Which orbitals need the T2′ condition

Example 1: dinitrogen tetroxide with its N2–N4 bond stretched to 1.90 Å, in STO-3G

Dinitrogen tetroxide (N₂O₄, SMILES O=[N+]([O-])[N+](=O)[O-], with its heavy atoms numbered from the left), with its N2–N4 bond stretched from 1.71 to 1.90 Å. Its nuclei are fixed at these points, in Å:
O1 0 −1.093 −1.385
N2 0 0 −0.95
O3 0 1.093 −1.385
N4 0 0 0.95
O5 0 1.093 1.385
O6 0 −1.093 1.385
We keep 34 electrons in 24 localized RHF/STO-3G orbitals, and freeze 12 core electrons. Filled in Hartree–Fock: 1 = s(O1), 2 = p(O1), 3 = σ(O1–N2), 4 = πx(O1–N2), 5 = σ(N2–O3), 6 = πx(N2–O3), 7 = σ(N2–N4), 8 = s(O3), 9 = p(O3), 10 = σ(N4–O5), 11 = πx(N4–O5), 12 = σ(N4–O6), 13 = πx(N4–O6), 14 = s(O5), 15 = p(O5), 16 = s(O6), 17 = p(O6). Empty: 18 = σ*(O1–N2), 19 = πx*(O1–N2–O3), 20 = σ*(N2–O3), 21 = σ*(N2–N4), 22 = σ*(N4–O5), 23 = πx*(O5–N4–O6), 24 = σ*(N4–O6).

H is the Hamiltonian in these orbitals, defined by its integrals rounded to doubles, and E₀ is its lowest singlet energy, in this finite basis and not the continuum. Energies are in millihartree, measured from the Hartree–Fock energy, rounded to −402.46576 hartree. Hartree–Fock means the solution that our iterations reach, which need not be the lowest. Bounds are proved, rounding errors included, and other numbers are only computed. The bounds are rounded outwards, and the windows between them come from the printed numbers, as do percentages. A solve can stop short of its optimum, usually by under 0.1 millihartree, so two solves of the same program can differ slightly.

A lower bound L comes from a semidefinite program that writes H − L as a sum of squares, plus terms that vanish at this electron number and spin. The P, Q and G conditions supply the squares O†O in which O is a sum of terms a_p a_q (P), of terms a†_p a†_q (Q), or of terms a†_p a_q and a constant (G). The T2′ condition supplies (C + u)†(C + u) + (C + v)(C + v)†, whose three-body parts cancel. Here C is a sum of cubic terms a†_p a_q a_r, and u and v are sums of single annihilators. We use the doublet part of T2′, in which C has spin ½ and is a sum of terms E_pq a_r, where E_pq = a†_p↑ a_q↑ + a†_p↓ a_q↓. The dual program minimizes the energy over one- and two-electron density matrices that give the vanishing terms a zero mean and no allowed square a negative one. No real state need have these relaxed density matrices. A square's mean is a quadratic form in its coefficients, so each condition says that this form's matrix has no negative eigenvalue. To write it, we normal-order the terms with respect to Hartree–Fock, and count distinct products of spin-orbital operators as orthonormal.

An upper bound comes from a trial state, for which we try two or more choices of orbitals and starting point, suggested by a rough solve with T2′, and keep the most promising. Apart from the bound, we compute the state's second-order perturbation correction, from a random sample of its terms if there are too many to sum.

A selected-CI trial state of about 2 million determinants in localized orbitals gives E₀ ≤ −475.1, and second-order perturbation theory would lower its energy by 3.4. P, Q and G give E₀ ≥ −575.5, so the window between the bounds is 100.4 wide.

The whole T2′ matrix has rows for 24³ = 13824 index triples pqr. It gives E₀ ≥ −486.5, a window of 11.4. To see which orbitals it needs, we now allow only the triples with all three indices in a set A, and let u and v range over all orbitals. Each round tries adding each group of orbitals to A, and also loosening the rule so that a triple needs one index fewer in A, and keeps the change that gains most per new triple. Where two tries are the same up to symmetry, we may solve just one. We stop once we have 94% of the whole matrix's gain or 70% of its triples, or when only one group is left. A group's change in occupation is the sum of |occupation − Hartree–Fock occupation| over its orbitals.
group | orbitals | change in occupation in the trial state | in the relaxed density matrices of P, Q and G
filled(O1) | 1, 2 | 0.057 | 0.087
σ(O1–N2) | 3, 18 | 0.058 | 0.076
πx(O1–N2) | 4 | 0.079 | 0.097
σ(N2–O3) | 5, 20 | 0.058 | 0.076
πx(N2–O3) | 6 | 0.079 | 0.097
σ(N2–N4) | 7, 21 | 0.370 | 0.391
filled(O3) | 8, 9 | 0.057 | 0.087
σ(N4–O5) | 10, 22 | 0.058 | 0.076
πx(N4–O5) | 11 | 0.079 | 0.097
σ(N4–O6) | 12, 24 | 0.058 | 0.076
πx(N4–O6) | 13 | 0.079 | 0.097
filled(O5) | 14, 15 | 0.057 | 0.087
filled(O6) | 16, 17 | 0.057 | 0.087
πx(O1–N2–O3) | 19 | 0.159 | 0.249
πx(O5–N4–O6) | 23 | 0.159 | 0.249

Before trying a change, we find the lowest and the fifth-lowest eigenvalue of the enlarged T2′ matrix at the present relaxed density matrices, in thousandths. A negative eigenvalue is a violation, and any above −0.05 is shown as 0. We also find the excess pair energy: how much lower the relaxed density matrices put the mean of H's double excitations ij → ab, from occupied to empty orbitals, than the trial state does. It counts the excitations whose four indices would contain an allowed triple for the first time. We leave it out where it is negligible for every change, and altogether if the relaxed one-electron density matrix, with either none or all of the triples, is far from the trial state's.

We start with σ(N2–N4) and πx(O5–N4–O6), where the trial state changes the occupations most. That allows 3³ = 27 triples and gives E₀ ≥ −575.5, a window of 100.4.

Round 1, with A = {7, 21, 23}.
change | new triples | lowest eigenvalue | fifth | excess pair energy
filled(O1) | 98 | 0 | 0 | 2.4
σ(O1–N2) | 98 | −2.9 | 0 | 7.0
πx(O1–N2) | 37 | 0 | 0 | 0.4
σ(N2–O3) | 98 | −2.9 | 0 | 7.0
πx(N2–O3) | 37 | 0 | 0 | 0.4
filled(O3) | 98 | 0 | 0 | 2.4
σ(N4–O5) | 98 | 0 | 0 | 9.4
πx(N4–O5) | 37 | 0 | 0 | 3.8
σ(N4–O6) | 98 | 0 | 0 | 9.4
πx(N4–O6) | 37 | 0 | 0 | 3.8
filled(O5) | 98 | 0 | 0 | 4.8
filled(O6) | 98 | 0 | 0 | 4.8
πx(O1–N2–O3) | 37 | 0 | 0 | 1.5
looser rule | 567 | −7.0 | 0 | 19.0
Gains (here and below, from the unrounded bounds), largest first: looser rule 0.16, filled(O1) 0.00, σ(O1–N2) 0.00, πx(O1–N2) 0.00, σ(N2–O3) 0.00, πx(N2–O3) 0.00, filled(O3) 0.00, σ(N4–O5) 0.00, πx(N4–O5) 0.00, σ(N4–O6) 0.00, πx(N4–O6) 0.00, filled(O5) 0.00, filled(O6) 0.00, πx(O1–N2–O3) 0.00.
We loosen the rule to at least two indices in A, which allows 3³ + 3·3²·21 = 594 triples and gives E₀ ≥ −575.4, a window of 100.3.

Round 2, with A = {7, 21, 23}.
change | new triples | lowest eigenvalue | fifth | excess pair energy
filled(O1) | 956 | −6.2 | −2.3 | 7.7
σ(O1–N2) | 956 | −7.8 | −4.6 | 14.9
πx(O1–N2) | 430 | −6.4 | −0.3 | 4.4
σ(N2–O3) | 956 | −7.8 | −4.6 | 14.9
πx(N2–O3) | 430 | −6.4 | −0.3 | 4.4
filled(O3) | 956 | −6.2 | −2.3 | 7.7
σ(N4–O5) | 956 | −10.3 | −6.3 | 16.2
πx(N4–O5) | 430 | −10.0 | −2.9 | 4.6
σ(N4–O6) | 956 | −10.3 | −6.3 | 16.2
πx(N4–O6) | 430 | −10.0 | −2.9 | 4.6
filled(O5) | 956 | −7.7 | −4.1 | 6.3
filled(O6) | 956 | −7.7 | −4.1 | 6.3
πx(O1–N2–O3) | 430 | −16.2 | −3.4 | 9.7
looser rule | 3969 | −40.8 | −21.5 | 27.9
Gains, largest first: looser rule 22.4, σ(N4–O5) 5.2, σ(N4–O6) 5.2, σ(O1–N2) 1.7, σ(N2–O3) 1.7, filled(O5) 0.92, filled(O6) 0.92, πx(N4–O5) 0.73, πx(N4–O6) 0.73, πx(O1–N2–O3) 0.46, filled(O1) 0.20, filled(O3) 0.20, πx(O1–N2) 0.06, πx(N2–O3) 0.06.
We loosen the rule to at least one index in A, which allows 24³ − 21³ = 4563 triples and gives E₀ ≥ −553.0, a window of 77.9.

Round 3, with A = {7, 21, 23}.
change | new triples | lowest eigenvalue | fifth | excess pair energy
filled(O1) | 2402 | −6.3 | −3.7 | 6.0
σ(O1–N2) | 2402 | −13.3 | −7.6 | 14.2
πx(O1–N2) | 1261 | −9.6 | −5.6 | 6.7
σ(N2–O3) | 2402 | −13.3 | −7.6 | 14.2
πx(N2–O3) | 1261 | −9.6 | −5.6 | 6.7
filled(O3) | 2402 | −6.3 | −3.7 | 6.0
σ(N4–O5) | 2402 | −12.9 | −6.1 | 9.9
πx(N4–O5) | 1261 | −5.7 | −4.1 | 1.0
σ(N4–O6) | 2402 | −12.9 | −6.1 | 9.9
πx(N4–O6) | 1261 | −5.7 | −4.1 | 1.0
filled(O5) | 2402 | −5.5 | −3.5 | 4.0
filled(O6) | 2402 | −5.5 | −3.5 | 4.0
πx(O1–N2–O3) | 1261 | −14.6 | −7.5 | 13.2
Gains, largest first: σ(O1–N2) 17.1, σ(N2–O3) 17.1, σ(N4–O5) 16.9, σ(N4–O6) 16.9, πx(O1–N2–O3) 10.8, filled(O5) 8.5, filled(O6) 8.5, filled(O1) 8.4, filled(O3) 8.4, πx(O1–N2) 6.4, πx(N2–O3) 6.4, πx(N4–O5) 6.4, πx(N4–O6) 6.4.
We add πx(O1–N2–O3), which allows 24³ − 20³ = 5824 triples and gives E₀ ≥ −542.2, a window of 67.1.

Round 4, with A = {7, 19, 21, 23}.
change | new triples | lowest eigenvalue | fifth | excess pair energy
filled(O1) | 2168 | −5.3 | −3.3 | 3.7
σ(O1–N2) | 2168 | −12.2 | −6.0 | 9.5
πx(O1–N2) | 1141 | −5.4 | −4.0 | 1.0
σ(N2–O3) | 2168 | −12.2 | −6.0 | 9.5
πx(N2–O3) | 1141 | −5.4 | −4.0 | 1.0
filled(O3) | 2168 | −5.3 | −3.3 | 3.7
σ(N4–O5) | 2168 | −12.2 | −6.0 | 9.5
πx(N4–O5) | 1141 | −5.4 | −4.0 | 1.0
σ(N4–O6) | 2168 | −12.2 | −6.0 | 9.5
πx(N4–O6) | 1141 | −5.4 | −4.0 | 1.0
filled(O5) | 2168 | −5.3 | −3.3 | 3.7
filled(O6) | 2168 | −5.3 | −3.3 | 3.7
Gains, largest first: σ(O1–N2) 16.7, σ(N2–O3) 16.7, σ(N4–O5) 16.7, σ(N4–O6) 16.7, filled(O1) 8.3, filled(O3) 8.3, filled(O5) 8.3, filled(O6) 8.3, πx(O1–N2) 6.2, πx(N2–O3) 6.2, πx(N4–O5) 6.2, πx(N4–O6) 6.2.
We add σ(O1–N2), which allows 24³ − 18³ = 7992 triples and gives E₀ ≥ −525.6, a window of 50.5.

Round 5, with A = {3, 7, 18, 19, 21, 23}.
change | new triples | lowest eigenvalue | fifth | excess pair energy
filled(O1) | 1736 | −1.8 | −1.1 | 0.4
πx(O1–N2) | 919 | −2.6 | −1.2 | 0.1
σ(N2–O3) | 1736 | −7.9 | −3.1 | 4.9
πx(N2–O3) | 919 | −3.5 | −1.9 | 0.7
filled(O3) | 1736 | −3.5 | −1.6 | 2.1
σ(N4–O5) | 1736 | −11.9 | −5.7 | 9.1
πx(N4–O5) | 919 | −5.1 | −3.8 | 1.0
σ(N4–O6) | 1736 | −12.0 | −5.7 | 9.2
πx(N4–O6) | 919 | −5.1 | −3.8 | 1.0
filled(O5) | 1736 | −5.0 | −3.1 | 3.2
filled(O6) | 1736 | −5.1 | −3.2 | 3.3
Gains, largest first: σ(N4–O6) 16.2, σ(N4–O5) 16.2, σ(N2–O3) 9.8, filled(O5) 7.9, filled(O6) 7.9, πx(N4–O5) 6.0, πx(N4–O6) 6.0, filled(O3) 5.2, πx(N2–O3) 2.9, filled(O1) 2.8, πx(O1–N2) 2.4.
We add σ(N4–O6), which allows 24³ − 16³ = 9728 triples and gives E₀ ≥ −509.3, a window of 34.2.

So 70% of the triples gain 66.2 of the possible 89.0, or 74%.

Example 2: dinitrogen trioxide with its O1–N2–N3–O4 dihedral at 150°, in the valence orbitals of 6-31G

The definitions and methods carry over from above, with every symbol now referring to this example.

Dinitrogen trioxide (N₂O₃, SMILES O=N[N+](=O)[O-], with its heavy atoms numbered from the left), turned about its N2–N3 bond so that the dihedral O1–N2–N3–O4 is 150° (from 180°). Its nuclei are fixed at these points, in Å:
O1 0.182 −0.064 −1.711
N2 −0.243 0.655 −0.905
N3 −0.03 −0.038 0.583
O4 0.112 0.742 1.457
O5 −0.055 −1.219 0.535
We keep 28 electrons in 20 localized RHF/6-31G valence orbitals, freeze 10 core electrons and leave out everything beyond the span of the intrinsic atomic orbitals (built on a minimal ANO-RCC basis). Filled in Hartree–Fock: 1 = sp(O1), 2 = p(O1), 3 = σ(O1–N2), 4 = π(O1–N2), 5 = sp(N2), 6 = σ(N2–N3), 7 = σ(N3–O4), 8 = π(N3–O4), 9 = σ(N3–O5), 10 = π(N3–O5), 11 = s(O4), 12 = p(O4), 13 = s(O5), 14 = p(O5). Empty: 15 = σ*(O1–N2), 16 = π*(O1–N2), 17 = σ*(N2–N3), 18 = σ*(N3–O4), 19 = π*(O4–N3–O5), 20 = σ*(N3–O5).

Energies are in millihartree, measured from the Hartree–Fock energy, rounded to −333.02276 hartree.

A selected-CI trial state of about 1 million determinants in localized orbitals gives E₀ ≤ −346.3, and second-order perturbation theory would lower its energy by 0.64. P, Q and G give E₀ ≥ −421.5, so the window between the bounds is 75.2 wide.

The whole T2′ matrix has rows for 20³ = 8000 index triples pqr. It gives E₀ ≥ −351.6, a window of 5.3. To see which orbitals it needs, we now allow only the triples with all three indices in a set A, and let u and v range over all orbitals.
group | orbitals | change in occupation in the trial state | in the relaxed density matrices of P, Q and G
filled(O1) | 1, 2 | 0.032 | 0.073
σ(O1–N2) | 3, 15 | 0.051 | 0.062
π(O1–N2) | 4, 16 | 0.185 | 0.326
sp(N2) | 5 | 0.019 | 0.042
σ(N2–N3) | 6, 17 | 0.178 | 0.206
σ(N3–O4) | 7, 18 | 0.058 | 0.075
π(N3–O4) | 8 | 0.064 | 0.086
σ(N3–O5) | 9, 20 | 0.059 | 0.076
π(N3–O5) | 10 | 0.063 | 0.085
filled(O4) | 11, 12 | 0.026 | 0.059
filled(O5) | 13, 14 | 0.027 | 0.058
π(O4–N3–O5) | 19 | 0.128 | 0.196

We start with π(O1–N2) and σ(N2–N3), where the trial state changes the occupations most. That allows 4³ = 64 triples and gives E₀ ≥ −421.5, a window of 75.2.

Round 1, with A = {4, 6, 16, 17}.
change | new triples | lowest eigenvalue | fifth | excess pair energy
filled(O1) | 152 | −11.3 | −2.3 | 2.8
σ(O1–N2) | 152 | −4.0 | −1.7 | 7.4
sp(N2) | 61 | −1.5 | 0 | 4.6
σ(N3–O4) | 152 | −4.3 | −0.1 | 7.9
π(N3–O4) | 61 | −0.6 | 0 | 0.9
σ(N3–O5) | 152 | −4.1 | −0.2 | 8.0
π(N3–O5) | 61 | −0.7 | 0 | 0.5
filled(O4) | 152 | −1.7 | 0 | 1.4
filled(O5) | 152 | −2.9 | 0 | 1.3
π(O4–N3–O5) | 61 | −4.7 | 0 | 3.0
looser rule | 768 | −19.8 | −8.7 | 13.2
Gains (here and below, from the unrounded bounds), largest first: looser rule 4.2, σ(O1–N2) 1.0, filled(O1) 0.48, σ(N3–O5) 0.07, filled(O5) 0.07, π(O4–N3–O5) 0.07, σ(N3–O4) 0.06, sp(N2) 0.04, filled(O4) 0.04, π(N3–O4) 0.01, π(N3–O5) 0.01.
We add σ(O1–N2), which allows 6³ = 216 triples and gives E₀ ≥ −420.5, a window of 74.2.

Round 2, with A = {3, 4, 6, 15–17}.
change | new triples | lowest eigenvalue | fifth | excess pair energy
filled(O1) | 296 | −10.2 | −5.3 | 4.2
sp(N2) | 127 | −5.1 | −2.7 | 4.6
σ(N3–O4) | 296 | −4.5 | −0.8 | 8.2
π(N3–O4) | 127 | −1.3 | −0.2 | 0.9
σ(N3–O5) | 296 | −4.2 | −1.0 | 8.2
π(N3–O5) | 127 | −1.2 | −0.2 | 0.6
filled(O4) | 296 | −2.2 | −0.8 | 1.6
filled(O5) | 296 | −2.8 | −0.5 | 1.5
π(O4–N3–O5) | 127 | −7.1 | −2.1 | 3.3
looser rule | 1512 | −19.8 | −11.6 | 14.7
Gains, largest first: looser rule 13.7, filled(O1) 4.0, sp(N2) 2.5, π(O4–N3–O5) 0.51, filled(O4) 0.30, filled(O5) 0.27, σ(N3–O4) 0.25, σ(N3–O5) 0.23, π(N3–O4) 0.07, π(N3–O5) 0.07.
We add sp(N2), which allows 7³ = 343 triples and gives E₀ ≥ −417.9, a window of 71.6.

Round 3, with A = {3–6, 15–17}.
change | new triples | lowest eigenvalue | fifth | excess pair energy
filled(O1) | 386 | −9.8 | −6.2 | 4.2
σ(N3–O4) | 386 | −4.8 | −1.3 | 8.2
π(N3–O4) | 169 | −1.5 | −0.4 | 1.0
σ(N3–O5) | 386 | −5.4 | −1.3 | 8.0
π(N3–O5) | 169 | −1.5 | −0.3 | 0.6
filled(O4) | 386 | −2.4 | −1.2 | 1.7
filled(O5) | 386 | −2.8 | −1.1 | 1.6
π(O4–N3–O5) | 169 | −8.2 | −2.6 | 3.0
looser rule | 1911 | −20.3 | −12.4 | 11.0
Gains, largest first: looser rule 14.4, filled(O1) 8.0, π(O4–N3–O5) 1.1, filled(O4) 0.88, σ(N3–O4) 0.76, σ(N3–O5) 0.73, filled(O5) 0.73, π(N3–O4) 0.24, π(N3–O5) 0.17.
We add filled(O1), which allows 9³ = 729 triples and gives E₀ ≥ −409.9, a window of 63.6.

Round 4, with A = {1–6, 15–17}.
change | new triples | lowest eigenvalue | fifth | excess pair energy
σ(N3–O4) | 602 | −5.3 | −2.8 | 8.3
π(N3–O4) | 271 | −1.8 | −1.2 | 1.0
σ(N3–O5) | 602 | −6.1 | −2.8 | 8.3
π(N3–O5) | 271 | −1.6 | −1.0 | 0.8
filled(O4) | 602 | −5.1 | −2.1 | 1.7
filled(O5) | 602 | −6.2 | −3.2 | 1.6
π(O4–N3–O5) | 271 | −11.8 | −4.1 | 3.2
looser rule | 2673 | −18.8 | −12.2 | 8.0
Gains, largest first: looser rule 11.2, π(O4–N3–O5) 2.0, filled(O5) 2.0, filled(O4) 1.8, σ(N3–O4) 1.7, σ(N3–O5) 1.5, π(N3–O4) 0.47, π(N3–O5) 0.43.
We add π(O4–N3–O5), which allows 10³ = 1000 triples and gives E₀ ≥ −407.9, a window of 61.6.

Round 5, with A = {1–6, 15–17, 19}.
change | new triples | lowest eigenvalue | fifth | excess pair energy
σ(N3–O4) | 728 | −6.2 | −4.1 | 11.3
π(N3–O4) | 331 | −7.1 | −2.2 | 4.3
σ(N3–O5) | 728 | −6.6 | −3.8 | 11.2
π(N3–O5) | 331 | −6.9 | −1.9 | 4.3
filled(O4) | 728 | −6.2 | −2.5 | 3.6
filled(O5) | 728 | −7.3 | −3.8 | 3.6
looser rule | 3000 | −24.3 | −13.0 | 14.6
Gains, largest first: looser rule 12.7, filled(O5) 2.4, σ(N3–O4) 2.3, filled(O4) 2.2, σ(N3–O5) 2.1, π(N3–O4) 1.1, π(N3–O5) 1.1.
We loosen the rule to at least two indices in A, which allows 10³ + 3·10²·10 = 4000 triples and gives E₀ ≥ −395.2, a window of 48.9.

Round 6, with A = {1–6, 15–17, 19}.
change | new triples | lowest eigenvalue | fifth | excess pair energy
σ(N3–O4) | 1184 | −11.4 | −7.1 | 14.9
π(N3–O4) | 598 | −9.2 | −3.9 | 4.7
σ(N3–O5) | 1184 | −11.1 | −6.9 | 15.0
π(N3–O5) | 598 | −9.0 | −3.8 | 4.7
filled(O4) | 1184 | −8.4 | −3.2 | 4.8
filled(O5) | 1184 | −8.5 | −3.3 | 4.7
looser rule | 3000 | −18.9 | −12.2 | 13.4
Gains, largest first: looser rule 23.4, σ(N3–O4) 11.9, σ(N3–O5) 11.8, filled(O5) 5.1, filled(O4) 4.9, π(N3–O4) 4.6, π(N3–O5) 4.6.
We add σ(N3–O4), which allows 12³ + 3·12²·8 = 5184 triples and gives E₀ ≥ −383.3, a window of 37.0.

Round 7, with A = {1–7, 15–19}.
change | new triples | lowest eigenvalue | fifth | excess pair energy
π(N3–O4) | 562 | −4.8 | −3.5 | 2.0
σ(N3–O5) | 1088 | −9.5 | −5.3 | 12.1
π(N3–O5) | 562 | −7.8 | −4.4 | 3.3
filled(O4) | 1088 | −4.2 | −2.1 | 2.7
filled(O5) | 1088 | −7.8 | −3.0 | 3.5
looser rule | 2304 | −13.5 | −7.9 | 7.4
Gains, largest first: looser rule 23.5, σ(N3–O5) 17.1, π(N3–O5) 8.6, filled(O5) 8.6, filled(O4) 6.0, π(N3–O4) 4.9.
We add σ(N3–O5), which allows 14³ + 3·14²·6 = 6272 triples and gives E₀ ≥ −366.2, a window of 19.9.

So 78% of the triples gain 55.3 of the possible 69.9, or 79%.

Example 3: nitric acid with its H–O1–N–O3 dihedral at 60°, in STO-3G

The definitions and methods carry over from above, with every symbol now referring to this example.

Nitric acid (HNO₃, SMILES O[N+](=O)[O-], with its heavy atoms numbered from the left), turned about its O1–N bond so that the dihedral H–O1–N–O3 is 60° (from 0°). Its nuclei are fixed at these points, in Å:
O1 0.06 0.42 −1.162
N 0.015 −0.031 0.153
O3 0.292 −1.173 0.308
O4 −0.295 0.789 0.936
H −0.56 −0.078 −1.723
We keep 24 electrons in 17 localized RHF/STO-3G orbitals, and freeze 8 core electrons. Filled in Hartree–Fock: 1 = sp(O1), 2 = p(O1), 3 = σ(O1–N), 4 = σ(O1–H), 5 = σ(N–O3), 6 = π(N–O3), 7 = σ(N–O4), 8 = π(N–O4), 9 = s(O3), 10 = p(O3), 11 = s(O4), 12 = p(O4). Empty: 13 = σ*(O1–N), 14 = σ*(O1–H), 15 = σ*(N–O3), 16 = π*(O3–N–O4), 17 = σ*(N–O4).

Energies are in millihartree, measured from the Hartree–Fock energy, rounded to −275.62385 hartree.

A selected-CI trial state of about 1 million determinants in localized orbitals gives E₀ ≤ −256.4, and second-order perturbation theory would lower its energy by 0.07. P, Q and G give E₀ ≥ −308.5, so the window between the bounds is 52.1 wide.

The whole T2′ matrix has rows for 17³ = 4913 index triples pqr. It gives E₀ ≥ −259.6, a window of 3.2. To see which orbitals it needs, we now allow only the triples with at least one index in a set A, and let u and v range over all orbitals. Each round tries adding each group of orbitals to A, and keeps the change that gains most per new triple.
group | orbitals | change in occupation in the trial state | in the relaxed density matrices of P, Q and G
filled(O1) | 1, 2 | 0.015 | 0.028
σ(O1–N) | 3, 13 | 0.097 | 0.111
σ(O1–H) | 4, 14 | 0.054 | 0.073
σ(N–O3) | 5, 15 | 0.056 | 0.071
π(N–O3) | 6 | 0.093 | 0.105
σ(N–O4) | 7, 17 | 0.053 | 0.068
π(N–O4) | 8 | 0.085 | 0.096
filled(O3) | 9, 10 | 0.025 | 0.043
filled(O4) | 11, 12 | 0.026 | 0.044
π(O3–N–O4) | 16 | 0.182 | 0.238

Round 1, with A empty.
change | new triples | lowest eigenvalue | fifth | excess pair energy
filled(O1) | 1538 | −3.5 | −2.5 | 6.2
σ(O1–N) | 1538 | −18.3 | −10.1 | 23.6
σ(O1–H) | 1538 | −15.5 | −8.0 | 7.9
σ(N–O3) | 1538 | −12.1 | −8.0 | 20.2
π(N–O3) | 817 | −8.0 | −4.4 | 8.5
σ(N–O4) | 1538 | −12.1 | −7.7 | 20.1
π(N–O4) | 817 | −7.7 | −4.3 | 8.6
filled(O3) | 1538 | −3.5 | −2.3 | 8.2
filled(O4) | 1538 | −3.7 | −2.4 | 8.5
π(O3–N–O4) | 817 | −7.7 | −3.2 | 18.9
Gains (here and below, from the unrounded bounds), largest first: σ(O1–N) 12.5, σ(N–O3) 12.0, σ(N–O4) 11.9, σ(O1–H) 6.3, π(O3–N–O4) 3.7, filled(O3) 3.2, filled(O4) 3.2, filled(O1) 2.8, π(N–O3) 2.6, π(N–O4) 2.6.
We add σ(O1–N), which allows 17³ − 15³ = 1538 triples and gives E₀ ≥ −296.0, a window of 39.6.

Round 2, with A = {3, 13}.
change | new triples | lowest eigenvalue | fifth | excess pair energy
filled(O1) | 1178 | −2.8 | −1.8 | 1.8
σ(O1–H) | 1178 | −9.6 | −4.9 | 2.8
σ(N–O3) | 1178 | −11.8 | −6.1 | 11.6
π(N–O3) | 631 | −8.0 | −4.4 | 6.0
σ(N–O4) | 1178 | −11.6 | −6.2 | 11.6
π(N–O4) | 631 | −7.7 | −4.5 | 6.0
filled(O3) | 1178 | −4.6 | −2.8 | 4.4
filled(O4) | 1178 | −4.7 | −2.8 | 4.5
π(O3–N–O4) | 631 | −10.0 | −4.2 | 12.1
Gains, largest first: σ(N–O3) 14.5, σ(N–O4) 14.4, π(O3–N–O4) 9.5, filled(O4) 6.8, filled(O3) 6.7, σ(O1–H) 5.9, π(N–O4) 5.9, π(N–O3) 5.8, filled(O1) 4.2.
We add π(O3–N–O4), which allows 17³ − 14³ = 2169 triples and gives E₀ ≥ −286.5, a window of 30.1.

Round 3, with A = {3, 13, 16}.
change | new triples | lowest eigenvalue | fifth | excess pair energy
filled(O1) | 1016 | −2.1 | −1.5 | 1.1
σ(O1–H) | 1016 | −8.6 | −3.6 | 1.9
σ(N–O3) | 1016 | −11.3 | −5.1 | 7.3
π(N–O3) | 547 | −5.0 | −3.3 | 0.9
σ(N–O4) | 1016 | −10.9 | −5.1 | 7.3
π(N–O4) | 547 | −5.0 | −3.3 | 1.0
filled(O3) | 1016 | −3.9 | −2.7 | 2.7
filled(O4) | 1016 | −3.8 | −2.8 | 2.7
Gains, largest first: σ(N–O3) 13.9, σ(N–O4) 13.8, filled(O4) 6.7, filled(O3) 6.6, σ(O1–H) 5.5, π(N–O3) 5.4, π(N–O4) 5.4, filled(O1) 3.4.
We add σ(N–O3), which allows 17³ − 12³ = 3185 triples and gives E₀ ≥ −272.7, a window of 16.3.

Round 4, with A = {3, 5, 13, 15, 16}.
change | new triples | lowest eigenvalue | fifth | excess pair energy
filled(O1) | 728 | −1.7 | −1.1 | 0.8
σ(O1–H) | 728 | −6.6 | −2.6 | 1.5
π(N–O3) | 397 | −2.4 | −1.1 | 0.1
σ(N–O4) | 728 | −7.3 | −3.1 | 3.7
π(N–O4) | 397 | −3.3 | −2.0 | 0.6
filled(O3) | 728 | −1.4 | −0.8 | 0.0
filled(O4) | 728 | −2.7 | −1.6 | 1.4
Gains, largest first: σ(N–O4) 8.3, σ(O1–H) 4.2, filled(O4) 3.9, π(N–O4) 2.7, filled(O1) 2.3, π(N–O3) 2.2, filled(O3) 2.1.
We add σ(N–O4), which allows 17³ − 10³ = 3913 triples and gives E₀ ≥ −264.3, a window of 7.9.

So 80% of the triples gain 44.2 of the possible 48.9, or 90%.

Example 4: [ON···H···PH₂]⁻ with H1 1.46 Å from N and 1.50 Å from P (singlet), in the valence orbitals of 6-31G

The definitions and methods carry over from above, with every symbol now referring to this example.

The reacting complex [ON···H···PH₂]⁻, with H1 1.46 Å from N and 1.50 Å from P, in a straight line. Its nuclei are fixed at these points, in Å:
H1 0.028 −0.228 0.04
N −0.02 −0.494 −1.395
O 0.034 0.511 −2.049
P 0.076 0.047 1.514
H5 −0.008 −1.303 1.824
H6 −1.299 0.206 1.586
We keep 20 electrons in 15 localized RHF/6-31G valence orbitals, freeze 14 core electrons and leave out everything beyond the span of the intrinsic atomic orbitals (built on a minimal ANO-RCC basis). Filled in Hartree–Fock: 1 = σ(H1–N), 2 = σ(H1–P), 3 = sp(N), 4 = σ(N–O), 5 = π(N–O), 6 = sp(O), 7 = p(O), 8 = sp(P), 9 = σ(P–H5), 10 = σ(P–H6). Empty: 11 = σ*(N–H1–P), 12 = σ*(N–O), 13 = π*(N–O), 14 = σ*(P–H5), 15 = σ*(P–H6).

Energies are in millihartree, measured from the Hartree–Fock energy, rounded to −471.50114 hartree.

A selected-CI trial state of about 200,000 determinants in localized orbitals gives E₀ ≤ −152.6, and second-order perturbation theory would lower its energy by 0.01. P, Q and G give E₀ ≥ −182.5, so the window between the bounds is 29.9 wide.

The whole T2′ matrix has rows for 15³ = 3375 index triples pqr. It gives E₀ ≥ −153.7, a window of 1.1. To see which orbitals it needs, we now allow only the triples with at least one index in a set A, and let u and v range over all orbitals. Each round tries adding each group of orbitals to A, and keeps the change that gains most per new triple.
group | orbitals | change in occupation in the trial state | in the relaxed density matrices of P, Q and G
σ(H1–N) | 1 | 0.024 | 0.082
σ(H1–P) | 2 | 0.015 | 0.037
sp(N) | 3 | 0.014 | 0.039
σ(N–O) | 4, 12 | 0.054 | 0.063
π(N–O) | 5, 13 | 0.182 | 0.318
sp(O) | 6 | 0.005 | 0.006
p(O) | 7 | 0.007 | 0.047
sp(P) | 8 | 0.008 | 0.017
σ(P–H5) | 9, 14 | 0.054 | 0.067
σ(P–H6) | 10, 15 | 0.053 | 0.067
σ(N–H1–P) | 11 | 0.032 | 0.050

Round 1, with A empty.
change | new triples | lowest eigenvalue | fifth | excess pair energy
σ(H1–N) | 631 | −10.2 | −4.8 | 7.8
σ(H1–P) | 631 | −8.0 | −4.6 | 5.5
sp(N) | 631 | −4.0 | −2.5 | 2.4
σ(N–O) | 1178 | −9.6 | −7.1 | 7.9
π(N–O) | 1178 | −17.2 | −8.6 | 3.1
sp(O) | 631 | −1.9 | −1.1 | 1.2
p(O) | 631 | −2.2 | −1.0 | 2.2
sp(P) | 631 | −4.1 | −3.1 | 2.6
σ(P–H5) | 1178 | −11.0 | −7.6 | 4.9
σ(P–H6) | 1178 | −10.6 | −7.5 | 4.9
σ(N–H1–P) | 631 | −18.4 | −7.4 | 12.2
Gains (here and below, from the unrounded bounds), largest first: σ(N–O) 9.2, π(N–O) 8.8, σ(N–H1–P) 7.1, σ(P–H5) 4.9, σ(P–H6) 4.9, σ(H1–N) 3.9, σ(H1–P) 2.8, sp(N) 2.0, sp(P) 1.5, sp(O) 0.89, p(O) 0.55.
We add σ(N–H1–P), which allows 15³ − 14³ = 631 triples and gives E₀ ≥ −175.4, a window of 22.8.

Round 2, with A = {11}.
change | new triples | lowest eigenvalue | fifth | excess pair energy
σ(H1–N) | 547 | −7.2 | −3.3 | 1.4
σ(H1–P) | 547 | −5.1 | −3.2 | 1.1
sp(N) | 547 | −5.2 | −2.7 | 1.1
σ(N–O) | 1016 | −9.0 | −5.0 | 4.8
π(N–O) | 1016 | −15.0 | −5.8 | 1.7
sp(O) | 547 | −2.0 | −1.3 | 0.4
p(O) | 547 | −4.4 | −1.7 | 0.9
sp(P) | 547 | −3.8 | −2.7 | 1.4
σ(P–H5) | 1016 | −10.9 | −7.0 | 2.7
σ(P–H6) | 1016 | −10.5 | −6.7 | 2.7
Gains, largest first: σ(N–O) 9.2, π(N–O) 8.9, σ(H1–N) 5.7, σ(P–H5) 5.3, σ(P–H6) 5.3, σ(H1–P) 3.7, sp(N) 3.7, p(O) 2.6, sp(P) 2.4, sp(O) 1.9.
We add σ(H1–N), which allows 15³ − 13³ = 1178 triples and gives E₀ ≥ −169.7, a window of 17.1.

Round 3, with A = {1, 11}.
change | new triples | lowest eigenvalue | fifth | excess pair energy
σ(H1–P) | 469 | −3.0 | −2.1 | 0.8
sp(N) | 469 | −3.7 | −2.4 | 1.5
σ(N–O) | 866 | −7.7 | −4.3 | 4.3
π(N–O) | 866 | −9.9 | −4.7 | 1.9
sp(O) | 469 | −1.2 | −0.8 | 0.5
p(O) | 469 | −2.0 | −1.0 | 0.8
sp(P) | 469 | −3.4 | −2.5 | 1.2
σ(P–H5) | 866 | −9.2 | −5.3 | 2.4
σ(P–H6) | 866 | −8.9 | −5.3 | 2.4
Gains, largest first: σ(N–O) 7.2, π(N–O) 6.5, σ(P–H6) 4.6, σ(P–H5) 4.5, sp(N) 2.9, σ(H1–P) 2.3, sp(P) 2.2, p(O) 1.8, sp(O) 1.2.
We add σ(N–O), which allows 15³ − 11³ = 2044 triples and gives E₀ ≥ −162.5, a window of 9.9.

Round 4, with A = {1, 4, 11, 12}.
change | new triples | lowest eigenvalue | fifth | excess pair energy
σ(H1–P) | 331 | −2.4 | −1.7 | 0.7
sp(N) | 331 | −2.4 | −1.0 | 0.6
π(N–O) | 602 | −4.4 | −1.9 | 0.8
sp(O) | 331 | −0.8 | −0.4 | 0.1
p(O) | 331 | −0.8 | −0.5 | 0.2
sp(P) | 331 | −3.0 | −2.2 | 1.1
σ(P–H5) | 602 | −8.1 | −4.7 | 2.2
σ(P–H6) | 602 | −7.7 | −4.8 | 2.3
Gains, largest first: σ(P–H6) 4.0, σ(P–H5) 3.9, π(N–O) 3.3, sp(P) 2.1, σ(H1–P) 1.9, sp(N) 1.7, p(O) 0.76, sp(O) 0.75.
We add σ(P–H6), which allows 15³ − 9³ = 2646 triples and gives E₀ ≥ −158.5, a window of 5.9.

So 78% of the triples gain 24.0 of the possible 28.8, or 83%.